Magnetization curves of an Ising model on the strained kagome lattice, with J₁, J₂ and J₃

The infinite strained kagome lattice has sites (1,−1), (1,1) of type A and (2,0) of type B, repeated with periods (4,0) and (2,2), with metric R² = x² + 4y². Each site has a spin σ = ±1, and H = Σ J σᵢσⱼ, counting each pair once, with couplings labelled by symmetry class.

class | R² | example | pairs per site
1 | 4 | (−1,1) to (1,1), A–A | 2/3
2 | 5 | (1,1) to (2,0), A–B | 4/3
3 | 13 | (1,1) to (−2,0), A–B | 4/3

Bound the least energy per site E₀ at each magnetization M from 0 to 1, for (J₁, J₂, J₃) = (3, −1, 1), (6, 3, 2) and (3, −2, 1).

With spatial averages M = ⟨σ⟩ and C = ⟨σᵢσⱼ⟩, the energy per site is E = (2/3)J₁C₁ + (4/3)J₂C₂ + (4/3)J₃C₃. An inequality that holds in every state of a small cluster can be averaged over all the cluster's symmetry images. That makes it a linear constraint on these moments in any configuration, periodic or not. Below, a, b, c, … are the values on a cluster's sites, in order, and brackets give the classes of their pairs. Coexisting domains of two structures attain the chord between their points (M, E). Kanamori's method proves a chord to be E₀ by writing E minus the chord as a sum of nonnegative terms. Overall M = (2M_A + M_B)/3.

For (3, −1, 1), E = 2C₁ − (4/3)C₂ + (4/3)C₃. A search of periodic cells suggests these structures, with moments (M_A, M_B, C₁, C₂, C₃):
I: σ = +1 only where x ≡ 0, 1, 2 mod 6 (9-site cell); (−1/3, 1/3, −1/3, 1/3, −1); M = −1/9, E = −22/9
II: σ = −1 only where x ≡ 0, 1, 2 mod 6 (9-site cell); (1/3, −1/3, −1/3, 1/3, −1); M = 1/9, E = −22/9
III: σ = −1 only where x − y ≡ 0 mod 4 (3-site cell); (0, 1, −1, 0, 0); M = 1/3, E = −2
IV: σ = +1 everywhere; (1, 1, 1, 1, 1); M = 1, E = 2

On the triangle a (−1,1), b (1,1), c (0,2) [types AAB; ab in class 1; ac, bc in 2], ⟨(a+b−c)²⟩ = 3 + 2C₁ − 4C₂ ≥ 1, as the sum is odd, so L₁ = 1 + C₁ − 2C₂ ≥ 0.
On the triangle a (2,0), b (−1,1), c (1,1) [types BAA; bc in 1; ac in 2; ab in 3], (a+b+c)² ≥ 1 gives L₂ = 1 + C₁ + C₂ + C₃ ≥ 0.
Chord I–II is exact, as E + 22/9 = (10/9)L₁ + (8/9)L₂ + (4/9)(1 + C₃) ≥ 0.
On (−1,1), (1,1) [types AA; in class 1], L₃ = ⟨(1−a)(1−b)⟩ = 1 − 2M_A + C₁ ≥ 0.
On (−2,0), (1,1) [types BA; in class 3], L₄ = ⟨(1−a)(1−b)⟩ = 1 − M_A − M_B + C₃ ≥ 0.
Chord II–III is exact, as E − (2M − 8/3) = L₁ + (2/3)L₂ + (1/3)L₃ + (2/3)L₄ ≥ 0.
Chord III–IV is exact, as E − (6M − 4) = (2/3)L₁ + (4/3)L₃ + (4/3)L₄ + (2/3)(1 − M_B) ≥ 0.

So in a field, with energy E − hM, M = 1/9 for 0 < h < 2, M = 1/3 for 2 < h < 6 and M = 1 for h > 6. A linear program at fixed M also bounds E₀, starting from the range that the one-site moments leave each term alone (Fréchet's inequalities). The table gives its bound at the M of II and III as larger clusters are admitted, and the worst gap there, relative to the 200/81 by which II beats a random arrangement with the same M, which has E = 2/81.

M | 1/9 | 1/3 | gap
each term alone (Fréchet) | −106/27 | −22/9 | 60%
plus L on ≤ 3 sites | −22/9 | −2 | 0

For (6, 3, 2), E = 4C₁ + 4C₂ + (8/3)C₃. The candidates are:
V: σ = +1 only where x − y ≡ 0 mod 4 (3-site cell); (0, −1, −1, 0, 0); M = −1/3, E = −4
III: M = 1/3, E = −4
IV: M = 1, E = 32/3

On the sites of L₁, (a+b+c)² ≥ 1 gives L₅ = 1 + C₁ + 2C₂ ≥ 0.
Chord V–III is exact, as E + 4 = (8/3)L₂ + (2/3)L₅ + (2/3)(1 + C₁) ≥ 0.
On (2,0), (1,1) [types BA; in class 2], L₆ = ⟨(1−a)(1−b)⟩ = 1 − M_A − M_B + C₂ ≥ 0.
Chord III–IV is exact, as E − (22M − 34/3) = 4L₃ + (8/3)L₄ + 4L₆ + (2/3)(1 − M_B) ≥ 0.
So M = 1/3 for 0 < h < 22 and M = 1 for h > 22.

For (3, −2, 1), E = 2C₁ − (8/3)C₂ + (4/3)C₃. The candidates are:
I: M = −1/9, E = −26/9
II: M = 1/9, E = −26/9
IV: M = 1, E = 2/3

Chord I–II is exact, as E + 26/9 = (14/9)L₁ + (4/9)L₂ + (8/9)(1 + C₃) ≥ 0.
Chord II–IV is exact, as E − (4M − 10/3) = (4/3)L₁ + (2/3)L₃ + (4/3)L₄ ≥ 0.
So M = 1/9 for 0 < h < 4 and M = 1 for h > 4. At M = 1/9 the linear program's bound, with Fréchet's inequalities always kept, drops from −26/9 to −142/27 without L₁. No other single L matters there.

The searches whose results were kept took under 0.01 s, with candidate clusters and inequalities already listed.